Completing the square for H₇⁶⁺ as a capped trigonal antiprism

Nuclei 1–3 (charge 1) are at height z = 0.6, 0.6 from the z axis, at azimuths 0°, 120° and 240°; nuclei 4–6 (charge 1) are at height z = −0.6, 0.6 from the z axis, at azimuths 60°, 180° and 300°; nucleus 7 (charge 1) is at (0,0,1.4). They are held fixed. An electron in ℝ³, at distances r₁, …, r₇ from them, has H = −½Δ − 1/r₁ − … − 1/r₇ in atomic units. We bound its ground energy E from below by an inequality that holds point by point.

Bounds are rounded outwards (lower ones down, upper ones up). Gaps, and the percentages of them closed, come from the printed numbers.

For any real vector field F, ‖∇ψ + Fψ‖² ≥ 0 shows that E is at least the infimum of W = V + ½div F − ½|F|², V being H's potential. With unit vectors uᵢ pointing away from the nuclei, div uᵢ = 2/rᵢ. So F = u₁ + u₂ + u₃ + u₄ + u₅ + u₆ + u₇ cancels V exactly, but reaches |F| = 7 far away and proves only E ≥ −24.5.

The point group C₃v makes the sites within {1–3} and {4–6} equivalent. The distances are
site | to 1 | to 2 | to 3 | to 4 | to 5 | to 6 | to 7
1 | 0 | 1.04 | 1.04 | 1.34 | 1.70 | 1.34 | 1
4 | 1.34 | 1.34 | 1.70 | 0 | 1.04 | 1.04 | 2.09
7 | 1 | 1 | 1 | 2.09 | 2.09 | 2.09 | 0

Keep those cusps but let F = Σ fᵢuᵢ weaken with tᵢ = rᵢ/(rᵢ + 1). Then V + ½div F = Σ [(fᵢ − Zᵢ)/rᵢ + ½uᵢ·∇fᵢ], Zᵢ being the charges. Tuning the coefficients, and then searching among round ones nearby, gives
f₁ = 1 − 2.4t₁ − 1.5t₁² + 1.2t₁(t₂+t₃) + 1.4t₁(t₄+t₆) − 0.2t₁t₅ + 0.9t₁t₇,
f₄ = 1 − 1.3t₄ − 2.6t₄² + 0.1t₄(t₁+t₂) − 0.1t₄t₃ + 0.7t₄(t₅+t₆) + 0.6t₄t₇,
f₇ = 1 − 1.3t₇ − 2.3t₇² − 0.4t₇(t₁+t₂+t₃) + 0.2t₇(t₄+t₅+t₆),
and the others by symmetry. Far away every t is 1, so Σ fᵢ = 3×3 + 3×(−0.8) + (−3.2) = 3.4 and W = −5.78. At some nearer points, in floating point, with W from the two rounded columns before it:
point | all tᵢ | all fᵢ | V + ½div F | ½F² | W
centroid | 0.42 0.42 0.42 0.50 0.50 0.50 0.55 | 0.90 0.90 0.90 0.23 0.23 0.23 −0.50 | −5.910 | 0.095 | −6.005
midway 1–7 | 0.33 0.47 0.47 0.63 0.65 0.63 0.33 | 1.05 0.91 0.91 −0.13 −0.19 −0.13 0.27 | −5.056 | 0.754 | −5.810
midway 1–2 | 0.34 0.34 0.47 0.55 0.59 0.59 0.46 | 0.99 0.99 0.84 0.11 −0.01 −0.01 −0.14 | −5.464 | 0.312 | −5.776
midway 4–5 | 0.59 0.55 0.59 0.34 0.34 0.47 0.67 | 0.86 0.81 0.86 0.60 0.60 0.25 −1.21 | −5.221 | 0.696 | −5.917
midway 1–4 | 0.40 0.50 0.55 0.40 0.55 0.50 0.60 | 0.98 0.89 0.88 0.51 0.07 0.24 −0.78 | −5.189 | 0.733 | −5.922
At a nucleus W stays finite, but can depend on the direction of approach: −5.05 ± 0.62 at 1, −5.38 ± 0.35 at 4 and −5.98 ± 0.08 at 7. The lowest value that a search finds is −6.075, at the distances 1.0, 1.0, 1.0, 0.72, 0.71, 0.71, 1.6 from the nuclei. Points prove nothing between them, so interval arithmetic covers space, up to symmetry, with about 80000 boxes, and proves W ≥ −6.08 in all of them and beyond. Hence E ≥ −6.08.

W is concave in the coefficients, so tuning them is a convex problem. The proved floors below come from unrounded coefficients, tuned with a penalty on their size and a margin far away to spare boxes; the last column is the optimum without those, on sample points and uncertified. If ten million boxes give no proof, the penalty is raised, and the table counts only the last try. Gaps are measured from the top of −5.8677 ≤ E ≤ −5.8654, which 14 Sturmian shells give in 1.5 s.
terms in fᵢ | coefficients | E ≥ | gap/(−E) | boxes | time | optimum
tᵢ | 3 | −8.34 | 42% | 2000 | 0.5 s | −8.31
up to tᵢ² | 6 | −7.65 | 30% | 20000 | 0.5 s | −7.59
up to tᵢ⁴ | 12 | −6.48 | 10% | 90000 | 0.7 s | −6.42
up to tᵢ², tᵢtⱼ | 16 | −6.02 | 2.6% | 200000 | 3.8 s | −6.01
up to tᵢ³, tᵢtⱼ | 19 | −5.939 | 1.3% | 2000000 | 19 s | −5.937
up to tᵢ⁴, tᵢtⱼ, tᵢ²tⱼ, tᵢtⱼ² | 42 | −5.899 | 0.57% | 3000000 | 32 s | −5.882

From the optimum −7.59, two more powers of tᵢ close 68% of the gap, and the products tᵢtⱼ instead close 92%. Leaving out one product and its symmetric partners widens the fourth row's optimal gap by under a fifth for t₁t₂ (1.04 apart), t₁t₄ (1.34 apart), t₁t₅ (1.70 apart), t₁t₇ (1 apart), t₄t₅ (1.04 apart) or t₄t₇ (2.09 apart).